The best shape of cluster for the t–J model on the tetragonal lattice at n = 7/8

Spin-½ electrons move on an infinite three-dimensional lattice, and the operators c are projected so that no site is doubly occupied. The bond vectors, in the lattice basis, are of two types:
  α (in the layers): (1,0,0), (0,1,0), with t = 1, J = 0.5
  β (between layers): (0,0,1), with t = 0.8, J = 0.32
Each site has six bonds.

  H = Σ_bonds [−t T_ij + J(S_i·S_j − (1/4) n_i n_j)],

with T_ij = Σ_σ (c†_iσ c_jσ + h.c.), n_i = n_i↑ + n_i↓ and S_i the spin at i. There are n = 7/8 electrons per site, and e is the ground-state energy per site.

Which of these clusters of eight sites gives the highest lower bound on e? Sites are named by position, so 100 is the site at (1,0,0).
  (a) 003 010 011 012 013 014 023 113
  (b) 021 101 111 120 121 122 131 221
  (c) 002 003 010 011 012 013 014 021
  (d) 010 011 012 020 021 100 110 121
  (e) 001 010 011 021 031 101 121 131
  (f) 001 010 011 020 100 110 120 210
  (g) 001 010 011 020 101 110 111 120
  (h) 001 010 011 021 101 110 111 121
  (i) 000 001 010 011 100 101 110 111

Bounds are rounded outwards (lower ones down, upper ones up). Gaps come from the printed numbers.

Averaging a ground state over the lattice's symmetries keeps its energy and gives equivalent terms equal means. So if a cluster operator h has the same total coefficient, for each type of term, as one cell of H − μ Σ n_i, then e − 0.875μ = ⟨h⟩, which is at least the lowest level λ of h over all sectors of particle number and Sᶻ. Each bound has its own best μ, and a cluster's means refer to a mixture of the lowest states of h with the right density. A cell has two α bonds and one β bond, so with the sites numbered as listed, equal weights are:
cluster | bonds | shape | weight of a bond (α, β) | of a site
(a) | α 15 57 58, β 23 34 45 56 | tree | 2/3, 1/4 | 1/8
(b) | α 15 23 35 57 58, β 45 56 | tree | 2/5, 1/2 | 1/8
(c) | α 15 26 48, β 12 34 45 56 67 | 4-ring, four dangling sites | 2/3, 1/5 | 1/8
(d) | α 14 17 25 58 67, β 12 23 45 | 4-ring, four dangling sites | 2/5, 1/3 | 1/8
(e) | α 13 16 34 45 47 58 78, β 23 | 4-ring, four dangling sites | 2/7, 1 | 1/8
(f) | α 13 24 26 47 56 67 68, β 23 | 4-ring, four dangling sites | 2/7, 1 | 1/8
(g) | α 13 15 24 26 37 48 57 68, β 23 67 | three 4-rings | 1/4, 1/2 | 1/8
(h) | α 13 15 26 34 37 48 57 78, β 23 67 | three 4-rings | 1/4, 1/2 | 1/8
(i) | α 13 15 24 26 37 48 57 68, β 12 34 56 78 | six 4-rings | 1/4, 1/4 | 1/8

Upper bounds come from trial states. Uncorrelated sites, filled at random, have energy about −0.2527. A Fermi sea with one fixed spin direction on each site in a tripled cell (a net spin of 0.10 per site, densities that differ by up to 0.19 on equivalent sites) gives e ≤ −0.6344. Separate rods holding 2/3 of the bonds, in matrix-product states of bond dimension 120, give e ≤ −0.7794. A gap is the distance from a lower bound to −0.7794, relative to the energy −0.2527 + 0.7794 = 0.5267 gained over the uncorrelated sites.

Each bound is at its best μ. N lists the particle numbers in one optimal mixture, with uncertified probabilities.
cluster | equal weights | optimized weights | gap | N | seconds
(a) | −1.5326 | −1.1888 | 78% | 7 | 1
(b) | −1.3662 | −1.1121 | 63% | 7 | 0.6
(c) | −1.5252 | −1.4333 | 124% | 6 (0.02), 7 (0.96), 8 (0.02) | 2
(d) | −1.3633 | −1.2650 | 92% | 7 | 1
(e) | −1.5282 | −1.2660 | 92% | 7 | 1
(f) | −1.4905 | −1.2348 | 86% | 7 | 1
(g) | −1.2395 | −1.1796 | 76% | 6 (0.50), 8 (0.50) | 0.5
(h) | −1.2311 | −1.1387 | 68% | 6 (0.286), 7 (0.428), 8 (0.286) | 0.5
(i) | −1.1588 | −1.1588 | 72% | 6 (0.50), 8 (0.50) | 0.4

Cluster (b) is best after optimization, while with equal weights (i) is best. More bonds do not settle it: (i) has 12, against 7 in (b). Reweighting helps (a) most, by 0.3438.

The weights of (c), at μ = 2.7, round to
  h = −1.18 T_15 − 0.81 T_26 − 0.01 T_48 − 0.35 T_12 − 0.04 T_45 − 0.41 T_56 + 0.84 S_1·S_5 + 0.06 S_2·S_6 + 0.1 S_4·S_8 + 0.17 S_1·S_2 + 0.07 S_4·S_5 + 0.08 S_5·S_6 − 0.4 n_1 n_5 − 0.33 n_2 n_6 + 0.48 n_4 n_8 − 0.2 n_1 n_2 + 0.04 n_3 n_4 + 0.18 n_4 n_5 − 0.19 n_5 n_6 + 0.09 n_6 n_7 − 0.15 n_1 − 0.42 n_2 − 0.04 n_3 − 0.66 n_4 − 0.38 n_5 − 0.55 n_6 − 0.09 n_7 − 0.41 n_8.
With 0, 1, 2, … electrons the lowest levels are about 0.00, −1.77, −3.07, −3.64, −3.777, −3.798, −3.798, −3.797, −3.796. The proved minimum gives e ≥ −3.7985 + 2.7 × 0.875 = −1.4360. A separate certificate, not shown, has less rounded coefficients, and its own minimum over all particle numbers gives −1.4333.

The weights of (h), at μ = 2.41, round to
  h = −0.94(T_13 + T_34 + T_57 + T_78)/4 − 0.24(T_15 + T_48)/2 − 0.22 T_26 − 0.6 T_37 − 0.8(T_23 + T_67)/2 + 0.53(S_1·S_3 + S_3·S_4 + S_5·S_7 + S_7·S_8)/4 + 0.06(S_1·S_5 + S_4·S_8)/2 + 0.06 S_2·S_6 + 0.35 S_3·S_7 + 0.32(S_2·S_3 + S_6·S_7)/2 − 0.06(n_1 n_3 + n_3 n_4 + n_5 n_7 + n_7 n_8)/4 − 0.02(n_1 n_5 + n_4 n_8)/2 − 0.03 n_2 n_6 − 0.14 n_3 n_7 − 0.08(n_2 n_3 + n_6 n_7)/2 − 0.65(n_1 + n_4 + n_5 + n_8)/4 − 0.6(n_2 + n_6)/2 − 1.16(n_3 + n_7)/2.
The levels are about 0.00, −1.45, −2.36, −2.69, −2.95, −3.14, −3.248, −3.248, −3.247. The proved minimum gives e ≥ −3.2484 + 2.41 × 0.875 ≥ −1.1397. A separate certificate with less rounded coefficients gives −1.1387.

For (b), at μ = 2.69, h is the sum over rows of the coefficient times the average of the operators.
operators | equal share | mean at equal shares (uncertified) | optimized coefficient, rounded
T_ij on α bonds, total −2:
  T_15, T_57, T_58 | 3/5 | 0.42 | −1
  T_23 | 1/5 | 0.06 | −0.33
  T_35 | 1/5 | 0.34 | −0.67
S_i·S_j on α bonds, total 1:
  S_1·S_5, S_5·S_7, S_5·S_8 | 3/5 | −0.09 | 0.76
  S_2·S_3 | 1/5 | −0.68 | 0
  S_3·S_5 | 1/5 | −0.05 | 0.24
n_i n_j on α bonds, total −0.25:
  n_1 n_5, n_5 n_7, n_5 n_8 | 3/5 | 0.49 | 0.04
  n_2 n_3 | 1/5 | 0.91 | 0.26
  n_3 n_5 | 1/5 | 0.52 | −0.55
n_i, total −2.69:
  n_1, n_7, n_8 | 3/8 | 0.89 | −0.18
  n_2 | 1/8 | 0.99 | −0.5
  n_3 | 1/8 | 0.93 | −0.45
  n_4, n_6 | 1/4 | 0.91 | −0.22
  n_5 | 1/8 | 0.60 | −1.34
The terms that leave no choice add −0.8(T_45 + T_56)/2 + 0.32(S_4·S_5 + S_5·S_6)/2 − 0.08(n_4 n_5 + n_5 n_6)/2.
The levels are about 0.00, −1.99, −3.03, −3.32, −3.40, −3.454, −3.465, −3.467, −3.465. The proved minimum gives e ≥ −3.4667 + 2.69 × 0.875 ≥ −1.1130. A separate certificate with less rounded coefficients gives −1.1121. Equal weights let ⟨S_3·S_5⟩ exceed ⟨S_2·S_3⟩ by 0.63, and the optimum brings both to about −0.18.

The gap 0.3327 of (b) splits among the terms of H by the difference of their uncertified means:
term | coefficient per site | mean in the bound | in the best trial state | part of the gap
T_ij on α bonds | −2 | 0.237 | 0.126 | 0.222
T_ij on β bonds | −0.8 | 0.246 | 0.085 | 0.129
S_i·S_j on α bonds | 1 | −0.176 | −0.192 | −0.016
Three smaller terms, not listed, make up −0.002.

Two shapes can share H, each adding its own λ. Pairing (b) with (i) gives −1.0863, with (h) −1.0997, with (g) −1.1041, with (f) −1.1117, with (d) −1.1120 and with (c) −1.1120, and pairing it with (a) or (e) gains nothing at this precision.

Result: −1.0863 ≤ e ≤ −0.7794, a gap of 58%. The lower bound comes from pairing (b) with (i), by a separate certificate that is not shown. The best mean-field energy found, −0.6344, is too high by 0.1450 to 0.4519.

With J tripled, the optimized bounds become (a) −2.3326, (b) −2.2005, (c) −3.0748, (d) −2.5838, (e) −2.5747, (f) −2.5059, (g) −2.5119, (h) −2.3697 and (i) −2.4764, so the lead is unchanged.